Order of two Bloch levels at Γ in a body-centred cubic lattice with space group Ia3̄d

A particle in the infinite continuum has H = −∇² + V, with

V = 3 C₁
C₁ = sin 3x sin 2y cos z − cos 3x sin y sin 2z + cyclic

Lengths are in units of a/2π and energies of (2πħ/a)²/2m, for a cube of side a. Reciprocal vectors G = (h, j, l) have integer entries with h + j + l even, and |G|² = h² + j² + l².

At Bloch vector k = (0, 0, 0), sector A is even under (x, y, z) → (−y + 3π/2, −x + π/2, z + π/2), and odd under (−x, y, z + π) and (x, y + π, −z). Sector B is even under (x + π, −y, z), and odd under (−z + π/2, y + π/2, −x + 3π/2) and (−x, y, z + π). Bound their lowest levels, E_A and E_B, and Δ = E_B − E_A. “+ cyclic” adds the two images, under x → y → z → x, of all the terms before it in its sum.

Bounds are rounded outwards (lower ones down, upper ones up), and each term in a sum's upper bound is rounded up. Percentages, and bounds on Δ for this V, come from the printed numbers.

Term by term V ≥ −(3×6) = −18, and subdividing the cell proves V ≥ v = −6.16.

Sector A has symmetrized waves of kinetic energy 2, 6, 6, …, of which 15 are needed.

function | kinetic energy t | mean square
f₁ = cos x sin z − sin y cos z | 2 | 1/2
f₂ = cos 2x sin y cos z + cos x cos 2y sin z | 6 | 1/4
f₃ = sin x cos y cos 2z | 6 | 1/8
f₄ = sin 3x cos y + sin x cos 3y | 10 | 1/2
f₅ = cos 3x sin z + sin 3y cos z | 10 | 1/2
f₆ = cos 3x cos 2y sin z − cos 2x sin 3y cos z | 14 | 1/4
f₇ = cos 2x sin y cos 3z − cos x cos 2y sin 3z | 14 | 1/4
f₈ = cos 4x sin y cos z − cos x cos 4y sin z | 18 | 1/4
f₉ = cos 3x sin 3z − sin 3y cos 3z | 18 | 1/2
f₁₀ = sin 3x cos 3y cos 2z | 22 | 1/8
f₁₁ = cos 3x cos 2y sin 3z + cos 2x sin 3y cos 3z | 22 | 1/4
f₁₂ = sin 4x sin 2y sin 2z + sin 2x sin 4y sin 2z | 24 | 1/4
f₁₃ = sin 2x sin 2y sin 4z | 24 | 1/8
f₁₄ = cos 4x sin y cos 3z + cos x cos 4y sin 3z | 26 | 1/4
f₁₅ = sin 3x cos y cos 4z + sin x cos 3y cos 4z | 26 | 1/4

C₁f₁ = −(1/4) f₂ + (1/2) f₃ − (1/4) f₄ + (1/4) f₅ − (1/4) f₆ + (1/4) f₇ − (1/4) f₈ + (1/4) f₉ + (1/2) f₁₀ − (1/4) f₁₁ + (1/4) f₁₂ − (1/2) f₁₃ + (1/4) f₁₄ − (1/4) f₁₅
Vf₁ = −0.75 f₂ + 1.5 f₃ − 0.75 f₄ + 0.75 f₅ − 0.75 f₆ + 0.75 f₇ − 0.75 f₈ + 0.75 f₉ + 1.5 f₁₀ − 0.75 f₁₁ + 0.75 f₁₂ − 1.5 f₁₃ + 0.75 f₁₄ − 0.75 f₁₅

So f₁ has energy θ = 2, and squared couplings (after normalization) w₂ = 0.75²/2 = 0.28125, w₃ = 1.5²/4 = 0.5625, w₄ = 0.75² = 0.5625, w₅ = 0.75² = 0.5625, w₆ = 0.75²/2 = 0.28125, w₇ = 0.75²/2 = 0.28125, w₈ = 0.75²/2 = 0.28125, w₉ = 0.75² = 0.5625, w₁₀ = 1.5²/4 = 0.5625, w₁₁ = 0.75²/2 = 0.28125, w₁₂ = 0.75²/2 = 0.28125, w₁₃ = 1.5²/4 = 0.5625, w₁₄ = 0.75²/2 = 0.28125 and w₁₅ = 0.75²/2 = 0.28125. W = V − v is nonnegative with mean 6.16 in f₁, so Cauchy–Schwarz gives W ≥ |Wf₁⟩⟨Wf₁|/⟨f₁, Wf₁⟩ (Aronszajn). This rank-one term lifts the lowest level of −∇² + v from −4.16 to at least E, for any E between that and the next level, −0.16, at which Σ w/(t + v − E) ≤ 6.16²/(E + 4.16) − 6.16. At E = −0.41 the left side is 0.84375/0.25 + 1.125/4.25 + 0.5625/8.25 + 0.84375/12.25 + 0.84375/16.25 + 0.84375/18.25 + 0.5625/20.25 ≤ 3.375 + 0.265 + 0.069 + 0.069 + 0.052 + 0.047 + 0.028 = 3.905 and the right is at least 3.958, so E_A ≥ −0.41. V averages 0 in f₃, so f₁ + u f₃ has energy (2 + 0.75 u + 1.5 u²)/(1 + 0.25 u²), and u = −0.36 gives E_A ≤ 1.87.

Sector B starts at t = 2, 6, 10, …, of which 13 are needed.

function | t | mean square
g₁ = sin x sin y − cos y cos z | 2 | 1/2
g₂ = cos 2x cos y cos z + sin x sin y cos 2z | 6 | 1/4
g₃ = sin 3x sin y + cos y cos 3z | 10 | 1/2
g₄ = sin 3x sin y cos 2z − cos 2x cos y cos 3z | 14 | 1/4
g₅ = cos 2x cos 3y cos z − sin x sin 3y cos 2z | 14 | 1/4
g₆ = cos 4x cos y cos z − sin x sin y cos 4z | 18 | 1/4
g₇ = sin 3x sin 3y − cos 3y cos 3z | 18 | 1/2
g₈ = cos x sin 4y sin z | 18 | 1/8
g₉ = sin 4x sin 2z + sin 2x sin 4z | 20 | 1/2
g₁₀ = sin 3x sin 3y cos 2z + cos 2x cos 3y cos 3z | 22 | 1/4
g₁₁ = sin 4x cos 2y sin 2z − sin 2x cos 2y sin 4z | 24 | 1/4
g₁₂ = cos 4x cos 3y cos z + sin x sin 3y cos 4z | 26 | 1/4
g₁₃ = cos 3x sin 4y sin z − cos x sin 4y sin 3z | 26 | 1/4

C₁g₁ = (1/4) g₂ − (1/4) g₃ − (1/4) g₄ − (1/4) g₅ − (1/4) g₆ − (1/4) g₇ − (1/2) g₈ − (1/4) g₉ − (1/4) g₁₀ + (1/4) g₁₁ + (1/4) g₁₂ + (1/4) g₁₃
Vg₁ = 0.75 g₂ − 0.75 g₃ − 0.75 g₄ − 0.75 g₅ − 0.75 g₆ − 0.75 g₇ − 1.5 g₈ − 0.75 g₉ − 0.75 g₁₀ + 0.75 g₁₁ + 0.75 g₁₂ + 0.75 g₁₃

Here θ = 2, and w₂ = 0.75²/2 = 0.28125, w₃ = 0.75² = 0.5625, w₄ = 0.75²/2 = 0.28125, w₅ = 0.75²/2 = 0.28125, w₆ = 0.75²/2 = 0.28125, w₇ = 0.75² = 0.5625, w₈ = 1.5²/4 = 0.5625, w₉ = 0.75² = 0.5625, w₁₀ = 0.75²/2 = 0.28125, w₁₁ = 0.75²/2 = 0.28125, w₁₂ = 0.75²/2 = 0.28125 and w₁₃ = 0.75²/2 = 0.28125. Now W has mean 6.16, and E = −0.26 lies between −4.16 and −0.16. The sum is 0.28125/0.1 + 0.5625/4.1 + 0.5625/8.1 + 1.40625/12.1 + 0.5625/14.1 + 0.28125/16.1 + 0.28125/18.1 + 0.5625/20.1 ≤ 2.813 + 0.138 + 0.070 + 0.117 + 0.040 + 0.018 + 0.016 + 0.028 = 3.240, against 6.16²/3.9 − 6.16 ≥ 3.569, so E_B ≥ −0.26. V averages 0.75 in g₂, so g₁ + u g₂ has energy (2 + 0.75 u + 3.375 u²)/(1 + 0.5 u²), and u = −0.16 gives E_B ≤ 1.95.

So far −2.13 ≤ Δ ≤ 2.36, which leaves the order open. Now let P project on a sector's n functions of least kinetic energy, listed above or not. Ritz's upper bound ignores the rest. Schur's lower bound keeps the couplings to them, but lowers V to −6.16 among them. Aronszajn's lowers W = V + 6.16 ≥ 0 to WP(PWP)⁻¹PW, and also bounds the second level, which Temple's inequality needs.

sector | n | Ritz (upper) | Schur | Aronszajn | Temple | (upper − best lower)/splitting | time
A | 1 | 2.00 | −0.58 | −0.41 | no bound | 874% | 3 ms
A | 3 | 1.76 | 0.99 | 1.08 | −0.86 | 247% | 3 ms
A | 9 | 1.57 | 1.31 | 1.33 | 0.41 | 87% | 3 ms
A | 21 | 1.399 | 1.384 | 1.385 | 1.294 | 5.1% | 4 ms
A | 49 | 1.38771 | 1.38712 | 1.38714 | 1.37863 | 0.21% | 8 ms
A | 109 | 1.3871901 | 1.3871856 | 1.3871857 | 1.3870851 | 0.0016% | 23 ms
B | 1 | 2.00 | −0.31 | −0.26 | no bound | 820% | 3 ms
B | 4 | 1.88 | 1.54 | 1.55 | 0.92 | 120% | 3 ms
B | 11 | 1.75 | 1.62 | 1.63 | 1.37 | 44% | 3 ms
B | 26 | 1.6648 | 1.6626 | 1.6627 | 1.6487 | 0.76% | 4 ms
B | 58 | 1.66310 | 1.66294 | 1.66294 | 1.66127 | 0.058% | 10 ms
B | 129 | 1.66295533 | 1.66295491 | 1.66295491 | 1.66294658 | 0.00015% | 30 ms

Hence 0.27576481 ≤ Δ ≤ 0.27576963, and A is lower. Among all the levels at this k (uncertified), E_A is shared by bands 9 and 10 and E_B is shared by bands 11 to 13.

First-order perturbation theory gives Δ = 0, missing the splitting. Second order gives 2 − 0.84375/4 − 1.125/8 − 0.5625/12 − 0.84375/16 − 0.84375/20 − 0.84375/22 − 0.5625/24 ≈ 1.445 for A, which is provably too high, by about 21% of |Δ|. For B it gives 2 − 0.28125/4 − 0.5625/8 − 0.5625/12 − 1.40625/16 − 0.5625/18 − 0.28125/20 − 0.28125/22 − 0.5625/24 ≈ 1.643, which is provably too low, by about 7.2% of |Δ|.

With λV in place of V, the two unrounded second-order sums predict Δ ≈ 0.1982 λ².

λ | predicted | certified Δ
−1 | 0.198 | [0.120, 0.121]
0.25 | 0.0124 | [0.0136, 0.0137]
0.5 | 0.0496 | [0.0598, 0.0599]
1 | 0.198 | [0.275, 0.276]
2 | 0.793 | [1.20, 1.21]
4 | 3.17 | [3.28, 3.29]